Ising trimerized chain, with J₁, J₂, J₃, J₄, J₅ and h

Each cell of an infinite trimerized chain has spins a, b and c, each ±1. A prime marks a spin of the previous cell. The energy is the sum over cells of w = J₁(ab + bc) + J₂ac′ + J₃(ab′ + bc′) + J₄(aa′ + bb′ + cc′) + J₅abc − h(a + b + c). Bound the least energy per cell, E₀, over all sequences, for (J₁, J₂, J₃, J₄, J₅, h) = (−1, 7, 6, 3, 2, 19), (2, −2, 1, 2, −2, 3) and (1, 2, 1, 2, 1, 2).

A sequence is a walk v → v′ on 8 states, the last cell, and w(x) is the cost of appending x. For any function u, u(v′) − u(v) telescopes, so E₀ ≥ min [w + u(v′) − u(v)] over all steps. Any cycle's mean cost is an upper bound, and the best u reaches the minimum mean cycle.

For (−1, 7, 6, 3, 2, 19), no step is cheaper than appending +++ to −−−, so E₀ ≥ −2 − 7 − 12 − 9 + 2 − 57 = −85. Let fₖ(v) = min [w + fₖ₋₁(v′)], with f₀ = 0, be the least cost of k steps from v.

v | w(+++) | w(++−) | w(+−+) | w(+−−) | w(−++) | w(−+−) | w(−−+) | w(−−−) | f₁ | f₂ | f₃ | f₄
+++ | −29 | 1 | −9 | 25 | −25 | 13 | −1 | 25 | −29 | −60 | −91 | −120
++− | −61 | −19 | −17 | 29 | −29 | 21 | 19 | 57 | −61 | −90 | −121 | −152
+−+ | −47 | −17 | −15 | 19 | −19 | 19 | 17 | 43 | −47 | −78 | −107 | −138
+−− | −79 | −37 | −23 | 23 | −23 | 27 | 37 | 75 | −79 | −108 | −139 | −170
−++ | −35 | −5 | −15 | 19 | −19 | 19 | 5 | 31 | −35 | −66 | −95 | −126
−+− | −67 | −25 | −23 | 23 | −23 | 27 | 25 | 63 | −67 | −96 | −127 | −158
−−+ | −53 | −23 | −21 | 13 | −13 | 25 | 23 | 49 | −53 | −84 | −113 | −144
−−− | −85 | −43 | −29 | 17 | −17 | 33 | 43 | 81 | −85 | −114 | −145 | −176

Cutting the walk into free pieces of k steps gives E₀ ≥ min fₖ/k = −85, −57, −145/3, −44. Karp's algorithm finds the cycle (+++ −++ ++−), which gives E₀ ≤ −91/3, leaving gaps of 49%, 24%, 16%, 12%. Gaps are relative to the full range of the energy per cell, from the minimum to the maximum mean cycle, 334/3. Take u = min [fₖ + (91/3)k] over k = 0 to 4. Then no excess Δ = w + u(v′) − u(v) + 91/3 is negative:

v | u | Δ(+++) | Δ(++−) | Δ(+−+) | Δ(+−−) | Δ(−++) | Δ(−+−) | Δ(−−+) | Δ(−−−)
+++ | 0 | 4/3 | 2/3 | 4 | 20/3 | 0 | 20/3 | 6 | 2/3
++− | −92/3 | 0 | 34/3 | 80/3 | 124/3 | 80/3 | 136/3 | 170/3 | 190/3
+−+ | −52/3 | 2/3 | 0 | 46/3 | 18 | 70/3 | 30 | 124/3 | 36
+−− | −146/3 | 0 | 34/3 | 116/3 | 160/3 | 152/3 | 208/3 | 278/3 | 298/3
−++ | −16/3 | 2/3 | 0 | 10/3 | 6 | 34/3 | 18 | 52/3 | 12
−+− | −110/3 | 0 | 34/3 | 80/3 | 124/3 | 116/3 | 172/3 | 206/3 | 226/3
−−+ | −70/3 | 2/3 | 0 | 46/3 | 18 | 106/3 | 42 | 160/3 | 48
−−− | −164/3 | 0 | 34/3 | 116/3 | 160/3 | 188/3 | 244/3 | 314/3 | 334/3

Δ vanishes along ++− → +++ → −++ → ++−, which repeats (+++ −++ ++−), so E₀ = (2J₁ − J₂ + 2J₃ + J₄ − J₅ − 5h)/3 = −91/3. No other cycle ties. A cheapest fault, …(+++ −++ ++−) +++ ++− (+++ −++ ++−)…, pays 2/3 on +++ → ++−. Now vary J₅ alone. As E₀ is concave, certificates at the crossings and limits (not shown) prove the whole table.

a ground state | E₀ | range
(+++) | J₅ − 31 | J₅ ≤ 1
(+++ −++ ++−) | (−89 − J₅)/3 | 1 ≤ J₅ ≤ 7
(+++ −++ +−+ ++−) | (−57 − J₅)/2 | 7 ≤ J₅ ≤ 61/3
(++− −++ +−+) | (−55 − 3J₅)/3 | J₅ ≥ 61/3

For (2, −2, 1, 2, −2, 3), no step is cheaper than appending +++ to −−−, so E₀ ≥ 4 + 2 − 2 − 6 − 2 − 9 = −13.

v | w(+++) | w(++−) | w(+−+) | w(+−−) | w(−++) | w(−+−) | w(−−+) | w(−−−) | f₁ | f₂ | f₃ | f₄
+++ | −1 | 1 | −5 | −3 | 3 | −3 | −1 | 9 | −5 | −12 | −21 | −28
++− | −3 | 7 | −3 | 7 | −7 | −5 | −7 | 11 | −7 | −18 | −23 | −34
+−+ | −7 | −5 | −3 | −1 | 1 | −5 | 5 | 15 | −7 | −12 | −23 | −28
+−− | −9 | 1 | −1 | 9 | −9 | −7 | −1 | 17 | −9 | −18 | −25 | −34
−++ | −5 | −3 | −9 | −7 | 7 | 1 | 3 | 13 | −9 | −16 | −25 | −32
−+− | −7 | 3 | −7 | 3 | −3 | −1 | −3 | 15 | −7 | −14 | −19 | −30
−−+ | −11 | −9 | −7 | −5 | 5 | −1 | 9 | 19 | −11 | −16 | −27 | −32
−−− | −13 | −3 | −5 | 5 | −5 | −3 | 3 | 21 | −13 | −18 | −25 | −34

So E₀ ≥ min fₖ/k = −13, −9, −9, −17/2. Karp's algorithm finds the cycle (++− −−+), which gives E₀ ≤ −8, leaving gaps of 17%, 3.4%, 3.4%, 1.7%. Gaps are relative to the full range, 29. Take u = min [fₖ + 8k] over k = 0 to 4. Then no excess Δ = w + u(v′) − u(v) + 8 is negative:

v | u | Δ(+++) | Δ(++−) | Δ(+−+) | Δ(+−−) | Δ(−++) | Δ(−+−) | Δ(−−+) | Δ(−−−)
+++ | 0 | 7 | 7 | 3 | 3 | 10 | 5 | 4 | 12
++− | −2 | 7 | 15 | 7 | 15 | 2 | 5 | 0 | 16
+−+ | 0 | 1 | 1 | 5 | 5 | 8 | 3 | 10 | 18
+−− | −2 | 1 | 9 | 9 | 17 | 0 | 3 | 6 | 22
−++ | −1 | 4 | 4 | 0 | 0 | 15 | 10 | 9 | 17
−+− | 0 | 1 | 9 | 1 | 9 | 4 | 7 | 2 | 18
−−+ | −3 | 0 | 0 | 4 | 4 | 15 | 10 | 17 | 25
−−− | −5 | 0 | 8 | 8 | 16 | 7 | 10 | 13 | 29

Δ vanishes along −−+ → ++− → −−+, which repeats (++− −−+), so E₀ = J₂ − 3J₄ = −8. The only other such cycle, (+−− −++), shares no state with it, so there is no residual entropy. Now vary J₃ alone.

a ground state | E₀ | range
(+−+ −+−) | 2J₃ − 8 | J₃ ≤ 0
(++− −−+) | −8 | 0 ≤ J₃ ≤ 13/6
(+++ −−+ ++− −++ +−−) | (−27 − 6J₃)/5 | 13/6 ≤ J₃ ≤ 3
(+++ −−+ +−−) | −3 − 2J₃ | J₃ ≥ 3

For (1, 2, 1, 2, 1, 2), no step is cheaper than appending +++ to −−−, so E₀ ≥ 2 − 2 − 2 − 6 + 1 − 6 = −13.

v | w(+++) | w(++−) | w(+−+) | w(+−−) | w(−++) | w(−+−) | w(−−+) | w(−−−) | f₁ | f₂ | f₃ | f₄
+++ | 7 | 3 | −1 | 3 | −3 | −3 | −3 | −3 | −3 | −16 | −19 | −32
++− | −3 | 1 | −7 | 5 | −5 | 3 | −1 | 7 | −7 | −12 | −23 | −28
+−+ | 1 | −3 | 1 | 5 | −5 | −5 | 3 | 3 | −5 | −16 | −21 | −32
+−− | −9 | −5 | −5 | 7 | −7 | 1 | 5 | 13 | −9 | −12 | −25 | −28
−++ | 3 | −1 | −5 | −1 | 1 | 1 | 1 | 1 | −5 | −12 | −21 | −28
−+− | −7 | −3 | −11 | 1 | −1 | 7 | 3 | 11 | −11 | −16 | −27 | −32
−−+ | −3 | −7 | −3 | 1 | −1 | −1 | 7 | 7 | −7 | −14 | −19 | −30
−−− | −13 | −9 | −9 | 3 | −3 | 5 | 9 | 17 | −13 | −16 | −29 | −32

So E₀ ≥ min fₖ/k = −13, −8, −29/3, −8. Karp's algorithm finds the cycle (+++ −−−), which gives E₀ ≤ −8, leaving gaps of 20%, 0, 6.7%, 0. Gaps are relative to the full range, 25. Take u = min [fₖ + 8k] over k = 0 to 4. Then no excess Δ = w + u(v′) − u(v) + 8 is negative:

v | u | Δ(+++) | Δ(++−) | Δ(+−+) | Δ(+−−) | Δ(−++) | Δ(−+−) | Δ(−−+) | Δ(−−−)
+++ | 0 | 15 | 11 | 7 | 10 | 5 | 2 | 5 | 0
++− | 0 | 5 | 9 | 1 | 12 | 3 | 8 | 7 | 10
+−+ | 0 | 9 | 5 | 9 | 12 | 3 | 0 | 11 | 6
+−− | −1 | 0 | 4 | 4 | 15 | 2 | 7 | 14 | 17
−++ | 0 | 11 | 7 | 3 | 6 | 9 | 6 | 9 | 4
−+− | −3 | 4 | 8 | 0 | 11 | 10 | 15 | 14 | 17
−−+ | 0 | 5 | 1 | 5 | 8 | 7 | 4 | 15 | 10
−−− | −5 | 0 | 4 | 4 | 15 | 10 | 15 | 22 | 25

Δ vanishes along −−− → +++ → −−−, which repeats (+++ −−−), so E₀ = 2J₁ − J₂ − 2J₃ − 3J₄ = −8. The only other such cycle, (+−+ −+−), shares no state with it, so there is no residual entropy. Now vary h ≥ 0 alone.

a ground state | E₀ | range
(+++ −−−) | −8 | 0 ≤ h ≤ 5
(+++ −++ +−+ ++−) | (−1 − 3h)/2 | 5 ≤ h ≤ 9
(+++) | 13 − 3h | h ≥ 9